The magnetization curve of the spin-½ XXZ sawtooth chain

Each cell n ∈ ℤ has spins aₙ and bₙ of length ½ (ħ = 1), and

H = H₀ − h Sᶻ_total, with H₀ = Σₙ [aˣₙbˣₙ + aʸₙbʸₙ + bˣₙaˣₙ₊₁ + bʸₙaʸₙ₊₁ + 0.25 (aᶻₙbᶻₙ + bᶻₙaᶻₙ₊₁) + 0.75 (aˣₙaˣₙ₊₁ + aʸₙaʸₙ₊₁) + 0.1875 aᶻₙaᶻₙ₊₁].

Bound M, the ground state's Sᶻ per cell, for h ≥ 0.

Bounds on energies, M and h are rounded outwards (lower ones down, upper ones up). Widths come from the printed bounds.

Let e(h) be the ground-state energy per cell. At h = 0.9, the translates of

K = aˣ₁bˣ₁ + aʸ₁bʸ₁ + bˣ₁aˣ₂ + bʸ₁aʸ₂ + 0.25 aᶻ₁bᶻ₁ + 0.25 bᶻ₁aᶻ₂ + 0.75 (aˣ₁aˣ₂ + aʸ₁aʸ₂) + 0.1875 aᶻ₁aᶻ₂ − 0.45 aᶻ₁ − 0.45 aᶻ₂ − 0.9 bᶻ₁

add up to H. The sectors of K begin at 343/320 ≈ 1.072 for total Sᶻ = −3/2 (1 state), −0.477 for −½ (3), −279/320 ≈ −0.872 for ½ (3) and −233/320 ≈ −0.728 for 3/2 (1). So e(0.9) ≥ −279/320.

Below, L ≤ e comes in the same way from clusters of up to nine spins, with the best added operator that cancels between translates. These are separate certificates, which are not printed, and L(0.9) = −0.8163 improves on the bound from K. A matrix-product state with ⟨H₀⟩ ≤ ε and magnetization m (both rounded safely) gives e ≤ U = ε − hm, rounded up. Reversing all spins shows that M ≥ 0 for h > 0. A ground state at h is a trial state at h′, so (h′ − h)M ≤ U(h) − L(h′), and the best h′ on each side gives the last column. A cluster certificate proves M = 1 for h > 1.188.

h | ε | m | U | L | proved M
0 | −0.577 | 0 | −0.577 | −0.5834 | within ±0.079
0.1 | −0.5745 | 0.0463 | −0.5791 | −0.5849 | 0 to 0.13
0.2 | −0.5668 | 0.0976 | −0.5863 | −0.5934 | 0.01 to 0.18
0.3 | −0.5535 | 0.151 | −0.5988 | −0.6049 | 0.06 to 0.23
0.4 | −0.5339 | 0.2068 | −0.6166 | −0.6219 | 0.11 to 0.28
0.5 | −0.5064 | 0.2677 | −0.6402 | −0.6438 | 0.18 to 0.33
0.6 | −0.4637 | 0.3449 | −0.6706 | −0.6728 | 0.26 to 0.45
0.7 | −0.36391 | 0.5 | −0.71391 | −0.71471 | 0.41 to 0.52
0.8 | −0.3639 | 0.5 | −0.7639 | −0.7651 | 0.491 to 0.524
0.9 | −0.3639 | 0.5 | −0.8139 | −0.8163 | 0.49 to 0.63
1 | −0.225 | 0.6473 | −0.8723 | −0.8767 | 0.56 to 0.74
1.1 | −0.1071 | 0.7594 | −0.9424 | −0.9461 | 0.65 to 0.86
1.2 | 0.171875 | 1 | −1.02812 | −1.028125 | 1

The trial energy −0.36391 − 0.5h exceeds L(0.7) by at most 0.0008 and L(0.9) by at most 0.00239, so 0.5 − 0.0008/(h − 0.7) ≤ M ≤ 0.5 + 0.00239/(0.9 − h) in between. For 0.75 ≤ h ≤ 0.85, this keeps M within 0.484 to 0.548, where 1/2 is 1/2 of saturation. The trial state at h = 0.7 has, averaged over n, ⟨aᶻₙ⟩ = 0.164, ⟨bᶻₙ⟩ = 0.336, ⟨aˣₙbˣₙ + aʸₙbʸₙ⟩ = −0.135, ⟨bˣₙaˣₙ₊₁ + bʸₙaʸₙ₊₁⟩ = −0.135, ⟨aᶻₙbᶻₙ⟩ = 0.002, ⟨bᶻₙaᶻₙ₊₁⟩ = 0.002, ⟨aˣₙaˣₙ₊₁ + aʸₙaʸₙ₊₁⟩ = −0.108 and ⟨aᶻₙaᶻₙ₊₁⟩ = −0.074.

At h = 0.8, the rows 0.7 and 0.9 give (−0.71471 + 0.7639)/0.1 ≤ M ≤ (−0.7639 + 0.8163)/0.1. That interval depends on the cluster (a run of sites in the order a₁, b₁, a₂, …) as follows.

best of up to three clusters of each length, by the sum of both L | L(0.7) | L(0.9) | M(0.8) | width, as a part of saturation | time
a₁b₁a₂ | −0.772 | −0.871875 | 0 to 1 | 100% | 0.04 s
a₁…b₂ | −0.772 | −0.872 | 0 to 1 | 100% | 0.06 s
a₁…a₃ | −0.739 | −0.834 | 0.24 to 0.71 | 47% | 0.08 s
a₁…b₃ | −0.728 | −0.829 | 0.35 to 0.66 | 31% | 0.1 s
a₁…a₄ | −0.7183 | −0.8219 | 0.45 to 0.58 | 13% | 0.2 s
a₁…b₄ | −0.7164 | −0.8175 | 0.475 to 0.536 | 6.1% | 0.5 s
first table (up to 9 spins) | −0.71471 | −0.8163 | 0.491 to 0.524 | 3.3% | 4 s

The rounded table can't prove an exactly flat plateau, but it limits how wide one can be. A state of magnetization M has ⟨H₀⟩ ≥ L + hM for every row of the first table. To be a ground state it must lie at or below every trial energy, which is possible only between the fields listed here for chosen values of M.

M | ⟨H₀⟩ ≥ | lowest h | highest h
0 | −0.5834 | 0 | (−0.5668 + 0.5834)/0.0976 ≤ 0.18
1/2 | −0.36471 | (−0.36471 + 0.4637)/(0.5 − 0.3449) ≥ 0.63 | (−0.225 + 0.36471)/(0.6473 − 0.5) ≤ 0.95